Bounds on LiHe₂H⁶⁺ (line, R = 2 bohr) carried over from other molecules

Two electrons move in the continuum around fixed nuclei: Li, He(1), H and He(2) lie on a line in that order, with spacing R, where R = 2. In atomic units Ĥ = h₁ + h₂ + 1/r₁₂, with h = −∇²/2 − 3/r_Li − 2/r_He(1) − 1/r_H − 2/r_He(2). Energies omit the nuclear repulsion, 2·2/2 + 6/2 + 3/4 + 4/4 + 6/6 = 7.75. The point group is C∞v, of whose rotations about the z axis only multiples of 45° are used to sort the states. How well do certified results for other charges and sizes bound the energy E of its lowest singlet and triplet, with no new integral?

Bounds are rounded outwards (lower ones down, upper ones up), with L/κ and its weighted sum rounded down and the cost of missing charge up. Percentages come from the printed numbers.

Let another molecule have the certified lower bound L, and fit on some of these centres when enlarged κ times. Scaling gives κT − ΣZ/r + 1/r₁₂ ≥ L/κ with its charges Z, where T is the kinetic energy. From a library of solved molecules of comparable charge and size, a linear program picks some, with weights w that use no more repulsion than Ĥ has (Σw ≤ 1), and leave a share t = 1 − Σwκ ≥ 0 of T. If charges totalling z are missing once w is rounded down, they and tT are bounded like a hydrogenic atom, which costs z²/t for singlets and 5z²/(8t) for triplets. Then E is at least Σ wL/κ less that cost. Each row names a molecule, its charges and the centres that it is put on, and κ is the first two centres' distance here over that in the molecule (rounded up if irrational). The linear program is run with molecules of up to two, three and then four centres, and a run is left out if it closes under a tenth of the remaining gap to the direct upper bound below.

singlets of diatomics | L | κ | Z at Li | Z at He(1) | Z at H | Z at He(2) | L/κ | w
BeLi⁵⁺ (4, 3) on Li, He(1) | −16.063 | 2/2.5 = 0.8 | 4 | 3 | 0 | 0 | −20.079 | 0.375
Be₂⁶⁺ (4, 4) on Li, He(2) | −18.805 | 6/2.5 = 2.4 | 4 | 0 | 0 | 4 | −7.836 | 0.09375
BLi⁶⁺ (5, 3) on Li, He(1) | −24.434 | 2/2.5 = 0.8 | 5 | 3 | 0 | 0 | −30.543 | 0.125
BLi⁶⁺ (5, 3) on He(2), H | −24.434 | 2/2.5 = 0.8 | 0 | 0 | 3 | 5 | −30.543 | 0.3125
C₂¹⁰⁺ (6, 6) on Li, He(1) | −43.354 | 2/1.5 = 4/3 | 6 | 6 | 0 | 0 | −32.516 | 1/12
C₂¹⁰⁺ (6, 6) on H, He(2) | −43.354 | 2/1.5 = 4/3 | 0 | 0 | 6 | 6 | −32.516 | 0.01
weighted sum |  | 1799/1800 | 3 | 2 | 0.9975 | 1.9975 | −24.6617 | 2399/2400

With z = 0.0025 + 0.0025 and t = 1/1800, E ≥ −24.6617 − 0.0450 = −24.7067.

singlets of up to four centres | L | κ | Z at Li | Z at He(1) | Z at H | Z at He(2) | L/κ | w
BeLiHe⁷⁺ (4, 3, 2) on Li, He(1), H | −19.174 | 2/1.5 = 4/3 | 4 | 3 | 2 | 0 | −14.381 | 0.03
Be₃¹⁰⁺ (4, 4, 4) on Li, He(1), H | −27.140 | 2/1.25 = 1.6 | 4 | 4 | 4 | 0 | −16.963 | 0.02
He₃H⁵⁺ (2, 2, 1, 2) on Li, He(1), H, He(2) | −6.536 | 2/2.5 = 0.8 | 2 | 2 | 1 | 2 | −8.170 | 0.418
LiHeH₂⁵⁺ (3, 1, 1, 2) on Li, He(1), H, He(2) | −9.020 | 2/2.5 = 0.8 | 3 | 1 | 1 | 2 | −11.275 | 0.153
Li₂H₂⁶⁺ (3, 1, 1, 3) on Li, He(1), H, He(2) | −11.342 | 2/2 = 1 | 3 | 1 | 1 | 3 | −11.342 | 0.285
NC¹¹⁺ (7, 6) on Li, He(1) | −56.939 | 2/1 = 2 | 7 | 6 | 0 | 0 | −28.470 | 0.091
weighted sum |  | 0.9958 | 2.987 | 1.99 | 0.996 | 1.997 | −11.7341 | 0.997

With z = 0.013 + 0.01 + 0.004 + 0.003 and t = 0.0042, E ≥ −11.7341 − 0.2143 = −11.9484. From above, the library's best singlet trial function for this shape, that of HeH₃³⁺ (2, 1, 1, 1) on Li, He(1), H, He(2), with κ = 2/3, has T ≤ 2.771, 1/r₁₂ ≤ 0.855 and Σ1/r ≥ 3.202 at Li, 0.783 at He(1), 0.363 at H and 0.232 at He(2), so E ≤ 2.771/(2/3)² + (0.855 − 3·3.202 − 2·0.783 − 0.363 − 2·0.232)/(2/3) ≤ −10.481.

triplets of diatomics | L | κ | Z at Li | Z at He(1) | Z at H | Z at He(2) | L/κ | w
LiHe³⁺ (3, 2) on Li, He(1) | −7.841 | 2/3 = 2/3 | 3 | 2 | 0 | 0 | −11.762 | 0.2
BeHe⁴⁺ (4, 2) on He(2), H | −11.689 | 2/3 = 2/3 | 0 | 0 | 2 | 4 | −17.534 | 0.1
BeLi⁵⁺ (4, 3) on Li, He(1) | −14.909 | 2/2.5 = 0.8 | 4 | 3 | 0 | 0 | −18.637 | 0.4
OBe¹⁰⁺ (8, 4) on Li, He(1) | −49.039 | 2/1.25 = 1.6 | 8 | 4 | 0 | 0 | −30.650 | 0.1
OBe¹⁰⁺ (8, 4) on He(2), H | −49.039 | 2/1.25 = 1.6 | 0 | 0 | 4 | 8 | −30.650 | 0.2
weighted sum |  | 1 | 3 | 2 | 1 | 2 | −20.7556 | 1

No charge is missing, so E ≥ −20.7556.

triplets of up to three centres | L | κ | Z at Li | Z at He(1) | Z at H | Z at He(2) | L/κ | w
BeHeH⁵⁺ (4, 1, 2) on Li, He(1), H | −12.305 | 2/2 = 1 | 4 | 1 | 2 | 0 | −12.305 | 0.262
BeHeH⁵⁺ (4, 1, 2) on He(2), H, He(1) | −12.305 | 2/2 = 1 | 0 | 2 | 1 | 4 | −12.305 | 0.01
CHeH⁷⁺ (6, 1, 2) on He(2), H, He(1) | −24.602 | 2/1.5 = 4/3 | 0 | 2 | 1 | 6 | −18.452 | 0.272
BLi⁶⁺ (5, 3) on Li, He(1) | −19.815 | 2/2.5 = 0.8 | 5 | 3 | 0 | 0 | −24.769 | 0.39
BLi⁶⁺ (5, 3) on He(2), H | −19.815 | 2/2.5 = 0.8 | 0 | 0 | 3 | 5 | −24.769 | 0.064
weighted sum |  | 1871/1875 | 2.998 | 1.996 | 0.998 | 1.992 | −19.6111 | 0.998

With z = 0.002 + 0.004 + 0.002 + 0.008 and t = 4/1875, E ≥ −19.6111 − 0.0750 = −19.6861.

triplets of up to four centres | L | κ | Z at Li | Z at He(1) | Z at H | Z at He(2) | L/κ | w
He₃H⁵⁺ (2, 2, 1, 2) on Li, He(1), H, He(2) | −6.503 | 2/2.5 = 0.8 | 2 | 2 | 1 | 2 | −8.129 | 1
weighted sum |  | 0.8 | 2 | 2 | 1 | 2 | −8.1290 | 1

With z = 1 and t = 0.2, E ≥ −8.1290 − 3.1250 = −11.2540. From above, the library's best triplet trial function for this shape, that of He₂H₂⁴⁺ (2, 2, 1, 1) on Li, He(1), H, He(2), with κ = 0.8, has T ≤ 4.044, 1/r₁₂ ≤ 0.401 and Σ1/r ≥ 2.401 at Li, 2.413 at He(1), 0.610 at H and 0.336 at He(2), so E ≤ 4.044/0.8² + (0.401 − 3·2.401 − 2·2.413 − 0.610 − 2·0.336)/0.8 ≤ −9.818.

Solving this system directly shows the losses. In brackets is each bound's distance from the direct upper bound, relative to the ionization energy (the ion's ground energy, from a separate trial function, less this level's upper bound: −6.098 + 10.539 = 4.441 for ¹Σ⁺, −6.098 + 10.072 = 3.974 for ³Σ⁺):

spin | direct enclosure | direct, without electron repulsion | carried lower bounds | carried upper bound
singlet | [−10.5395434, −10.5394694] | −12.206 (38%) | −24.7067 (319%), −11.9484 (32%) | −10.481 (1.3%)
triplet | [−10.072468, −10.072360] | −10.592 (13%) | −20.7556 (269%), −19.6861 (242%), −11.2540 (30%) | −9.818 (6.4%)